Relaxation rate of a birth–death process with pairwise autocatalysis

A count n = 0, 1, 2, … rises by one at rate b(n) = 2 + n + 0.2n(n − 1) (inflow + division + pairwise autocatalysis) and falls by one at rate d(n) = 0.5n(n − 1) + min(n, 6) (pairwise competition + service). Bound the generator's gap Δ, with no cut-off on n.

Bounds are rounded outwards (lower ones down, upper ones up), and the constant B in Hardy's inequality is rounded up. Percentages come from the printed bounds.

For any observable f, the differences f(n+1) − f(n) decay under a tridiagonal matrix whose row n is −d(n), a(n) = b(n) + d(n+1), −b(n+1). Constants drop out, so its lowest level is Δ. A positive trial vector with successive ratios v(n) gives Chen's Barta-type bound Δ ≥ inf κ(n), κ = a(n) − d(n)/v(n−1) − b(n+1)v(n).
With v = 1, κ = 0.6n − 1 for n ≥ 6, and runs 0, 0.6, 1.2, 1.8, 2.4, 3, …. Its least value is at n = 0, and gives no bound.

From π(n+1)/π(n) = b(n)/d(n+1), the equilibrium π runs 0.119, 0.237, 0.237, 0.174, 0.108, 0.060, 0.032, 0.016, 0.0084, 0.0042, 0.0021, …, with median 2. Hardy's inequality gives Δ ≥ 1/(4B), where B is the largest product of a tail's probability and the resistance Σ1/(πb) between it and the median. From the unrounded π, the largest on each side are 0.1186 × 5.621 for n ≤ 0 and 0.2330 × 1.885 for n ≥ 4. So Δ ≥ 1/(4 × 0.667) ≥ 0.374.

To force κ ≥ x, take p(n) = b(n+1)v(n) from the pivots p(n) = a(n) − x − b(n)d(n)/p(n−1):
n | b | d | a | p at x = 1.35, rounded down | at 1.36, up
0 | 2 | 0 | 3 | 1.65 | 1.64
1 | 3 | 1 | 6 | 2.831 | 2.811
2 | 4.4 | 3 | 10.4 | 4.387 | 4.345
3 | 6.2 | 6 | 16.2 | 6.37 | 6.279
4 | 8.4 | 10 | 23.4 | 8.863 | 8.663
5 | 11 | 15 | 32 | 12.03 | 11.6
6 | 14 | 21 | 41 | 15.21 | 14.3
7 | 17.4 | 27 | 51.4 | 19.16 | 17.19
8 | 21.2 | 34 | 63.2 | 24.22 | 19.91
9 | 25.4 | 42 | 76.4 | 31 | 21.46
10 | 30 | 51 | 91 | – | 18.35
11 | 35 | 61 | 107 | – | −10.7
As p(9) ≥ b(10), continue with v = 1. Then κ(10 + j) − 1.35 ≥ 0.6j + 3.65 ≥ 0, so Δ ≥ 1.35. The pivot −10.7 shows that a finite block has a level at or below 1.36, so Δ ≤ 1.36.

The same two tests, with x optimized:
pivots kept | tail v | Δ ≥ | Δ ≤ | width over the best upper bound | seconds
3 | 1 | 0.783 | 1.85 | 79% | 0.03
6 | 1 | 1.293 | 1.46 | 12% | 0.02
9 | 1 | 1.3470 | 1.376 | 2.1% | 0.02
11 | 1 | 1.3542 | 1.3618 | 0.56% | 0.02
14 | 1 | 1.35614 | 1.35705 | 0.067% | 0.02
17 | 1 | 1.35632 | 1.35643 | 0.0081% | 0.02
20 | 1 | 1.35634 | 1.35636 | 0.0015% | 0.03

So 1.35634 ≤ Δ ≤ 1.35636, a width of 0.0015% of the upper bound. Hardy reaches 28% of that bound. The test function n has ⟨b⟩/Var n ≈ 5.80/3.44, about 1.24 times that bound (uncertified).